Moment hierarchy for the spin-1/2 XXZ model in a field on a bond-depleted checkerboard lattice, J = (1, 0.5, 0.8), Δ = 2, h = 4

Spins 1/2 with Pauli matrices X, Y, Z sit on an infinite checkerboard lattice with 1/6 of its bonds removed. Its 2D cell has eight sites (A1 to A8), and A7(−1,−1) is A7 shifted by (−1,−1) cells. Each cell's 20 bonds form three symmetry classes:
class 1, J₁ = 1: A1–A2, A1–A3, A2–A6, A3–A6, A4–A7(−1,−1), A4–A8, A5–A7, A5–A8(1,1) (making squares)
class 2, J₂ = 0.5: A1–A4, A2–A7(0,−1), A3–A8(0,1), A5–A6 (making dimers)
class 3, J₃ = 0.8: A1–A8, A1–A8(0,1), A2–A4, A2–A4(1,0), A3–A5, A3–A5(−1,0), A6–A7, A6–A7(0,−1) (making chains)
H = Σ J (XᵢXⱼ + YᵢYⱼ + Δ ZᵢZⱼ) − h Σ Zᵢ counts each bond once, with Δ = 2 and h = 4. Bound the ground-state energy per site, e.

Bounds and proved ranges are rounded outwards (lower ends down, upper ends up). Gaps and percentages come from the printed numbers.

Let t₁, t₂, t₃ be the means of ⟨XX + YY⟩ over each class, z₁, z₂, z₃ those of ⟨ZZ⟩ over each class and m that of ⟨Z⟩ over the sites. Then e = t₁ + 0.25 t₂ + 0.8 t₃ + 2z₁ + 0.5 z₂ + 1.6 z₃ − 4m. Averaged over spin rotations about z, a bond has ⟨XX⟩ = ⟨YY⟩ = t/2. Squares give a first bound. Products are symmetrized, so that anticommuting strings cancel, and a string outside H is bounded by ±1.
Call A1 site 0 and A2, A3, A4, A8, A8(0,1) sites 1 to 5, with T₁ = X₀X₁+X₀X₂+Y₀Y₁+Y₀Y₂, T₂ = X₀X₃+Y₀Y₃, T₃ = X₀X₄+X₀X₅+Y₀Y₄+Y₀Y₅, T₄ = Z₀Z₁+Z₀Z₂, T₅ = Z₀Z₃, T₆ = Z₀Z₄+Z₀Z₅ and T₇ = Z₀. For V = −2.32 − 0.27 T₁ − 0.09 T₂ − 0.2 T₃ − 0.46 T₄ − 0.15 T₅ − 0.36 T₆ + T₇,
  0 ≤ V² = 5.3824 + 1.2528 T₁ + 0.4176 T₂ + 0.928 T₃ + 2.1344 T₄ + 0.696 T₅ + 1.6704 T₆ − 4.64 T₇ + 0.0729 T₁² + 0.0486 T₁T₂ + 0.108 T₁T₃ + 0.2484 T₁T₄ + 0.081 T₁T₅ + 0.1944 T₁T₆ − 0.54 T₁T₇ + 0.0081 T₂² + 0.036 T₂T₃ + 0.0828 T₂T₄ + 0.027 T₂T₅ + 0.0648 T₂T₆ − 0.18 T₂T₇ + 0.04 T₃² + 0.184 T₃T₄ + 0.06 T₃T₅ + 0.144 T₃T₆ − 0.4 T₃T₇ + 0.2116 T₄² + 0.138 T₄T₅ + 0.3312 T₄T₆ − 0.92 T₄T₇ + 0.0225 T₅² + 0.108 T₅T₆ − 0.3 T₅T₇ + 0.1296 T₆² − 0.72 T₆T₇ + T₇².
On average T₁ = 2t₁, T₂ = t₂, T₃ = 2t₃, T₄ = 2z₁, T₅ = z₂, T₆ = 2z₃, T₇ = m, T₁² ≤ 8 − 4z₁, T₁T₂ ≤ 2 + t₃, T₁T₃ ≤ 6 + t₂, T₁T₄ = −2t₁, T₁T₅ = 0, T₁T₆ = 0, T₁T₇ = 0, T₂² = 2 − 2z₂, T₂T₃ ≤ 2 + t₁, T₂T₄ = 0, T₂T₅ = −t₂, T₂T₆ = 0, T₂T₇ = 0, T₃² ≤ 8 − 4z₃, T₃T₄ = 0, T₃T₅ = 0, T₃T₆ = −2t₃, T₃T₇ = 0, T₄² ≤ 4, T₄T₅ ≤ 1 + z₃, T₄T₆ ≤ 3 + z₂, T₄T₇ = 2m, T₅² = 1, T₅T₆ ≤ 1 + z₁, T₅T₇ = m, T₆² ≤ 4, T₆T₇ = 2m and T₇² = 1, so 2.0448 t₁ + 0.4986 t₂ + 1.6166 t₃ + 4.0852 z₁ + 1.011 z₂ + 3.3188 z₃ − 8.22 m ≥ −10.7459.
Multiplying by 0.4866 gives e ≥ −5.22896 + R, with the remainder R = 0.00501 t₁ + 0.00739 t₂ + 0.01337 t₃ + 0.01215 z₁ + 0.00805 z₂ − 0.01493 z₃ − 0.00015 m (rounded away from zero). Since t₁ ≥ −2, t₂ ≥ −2, t₃ ≥ −2, z₁ ≥ −1, z₂ ≥ −1, z₃ ≤ 1 and m ≤ 1, R ≥ −0.08682. So e ≥ −5.3158.

Any state bounds e from above. These repeat a unit along the given cell vectors, perhaps with commuting or disjoint gates on top, so that interval arithmetic can evaluate them on the infinite lattice.
optimized unit | repeated by | e ≤
eight unentangled spins | (1,0) (0,1) | −3.1 + 10⁻⁶
eight spins with 20 commuting gates exp(−iθSᶻSᶻ), one a bond, in local axes | (1,0) (0,1) | −3.4328
one 16-site cluster | (1,1) (1,−1) | −3.3989
one 16-site cluster joined by four 4-site gates | (1,1) (1,−1) | −3.4557

The matrix ⟨P†Q⟩ over any list of operators is positive semidefinite in every state. A ground state averaged over symmetries keeps its energy, so entries can be equated under translations and 8 point operations, and many vanish or coincide by spin symmetries and time reversal. Optimizing over the remaining entries, or moments, is a semidefinite program, whose dual certificate is verified in interval arithmetic. The list is centred on A1, with 1 included, and reach is the sum of an operator's sites' distances from the centre, in bonds. For example, with A1, A2, A4, A8 as sites 0 to 3, the matrix's real part includes
P \ Q | X₀ | X₁ | X₂ | iZ₀Y₂ | iZ₀Y₃
X₀ | 1 | (1/2)t₁ | (1/2)t₂ | (1/2)t₂ | (1/2)t₃
X₁ | (1/2)t₁ | 1 | (1/2)t₃ | 0 | 0
X₂ | (1/2)t₂ | (1/2)t₃ | 1 | −z₂ | 0
iZ₀Y₂ | (1/2)t₂ | 0 | −z₂ | 1 | (1/2)t₁
iZ₀Y₃ | (1/2)t₃ | 0 | 0 | (1/2)t₁ | 1

rung | operators added (how many) | moments | e ≥ | relative gap to −3.4557 | seconds
1 | X, Y, Z to reach 1 (18); H's own bond strings to reach 1 (15) | 46 | −4.1100 | 19% | <0.1
2 | X, Y, Z to reach 3 (120); H's own bond strings to reach 3 (66) | 1013 | −4.0723 | 18% | 0.6
3 | other Pauli strings on bonds to reach 2 (48) | 1309 | −3.7321 | 8.0% | 1
4 | X, Y, Z to reach 4 (210); other Pauli strings on bonds to reach 6 (468) | 4418 | −3.6326 | 5.1% | 35

Starting from rung 3's −3.7321, each group of operators is either dropped or extended by one shell, and the extensions' gains were used to choose rung 4:
operators | e ≥ if dropped | next reach (how many) | moments | e ≥ if extended
X, Y, Z | −4.1327 | 4 (210) | 1815 | −3.7219
H's own bond strings | −3.8000 | 4 (90) | 1567 | −3.7292
other Pauli strings on bonds | −4.0723 | 3 (132) | 1914 | −3.6534
Dropping X, Y, Z costs most, 0.4006 or 145% of that rung's gap. Of the extensions that were run, that of other Pauli strings on bonds gains most, 0.0787 or 28% of that rung's gap.

Rung 4 raises the −5.3158 worked out above to −3.6326, with a separate certificate that isn't printed. So −3.6326 ≤ e ≤ −3.4557, which is 0.3557 to 0.5326 below the unentangled state's −3.1. Diagonalizing 16 sites with periods (1,1) (1,−1) gives an uncertified −3.4685. Minimizing and maximizing a mean under rung 3 and e ≤ −3.4557 bounds it too.
symmetry-averaged mean | rung 4, uncertified | best trial state | proved range
t₁ | −0.724 | −0.461 | −1.196 to −0.130
t₂ | 0.191 | 0.069 | −0.496 to 0.851
t₃ | −0.566 | −0.306 | not run
z₁ | −0.611 | −0.901 | not run
z₂ | 0.338 | 0.844 | not run
z₃ | −0.554 | −0.868 | not run
m | 0.141 | 0.000 | −0.018 to 0.373
XX on A1–A5(−1,0) (2 steps) | 0.164 | not run | −0.231 to 0.518
XX on A1–A6 (2 steps) | 0.147 | not run | −0.264 to 0.497
XX on A1–A6(−1,0) (3 steps) | 0.069 | not run | −0.492 to 0.532
XX on A1–A7 (3 steps) | −0.116 | not run | not run
XX on A1–A4(1,1) (4 steps) | 0.092 | not run | not run

At other values of h, rung 3 and a state with commuting gates, its repeating unit and angles chosen afresh for each row, give these bounds, beside some of the rung's uncertified means:
h | e ≥ | e ≤ | relative gap | m | XX on A1–A5(−1,0)
1 | −3.5435 | −3.4328 | 3.2% | 0.02 | 0.08
2 | −3.5699 | −3.4328 | 4.0% | 0.04 | 0.09
3 | −3.6233 | −3.4328 | 5.5% | 0.07 | 0.12
5 | −3.9292 | −3.4328 | 14% | 0.24 | 0.24
6 | −4.2149 | −3.6745 | 15% | 0.33 | 0.29
8 | −5.0234 | −4.6478 | 8.1% | 0.48 | 0.34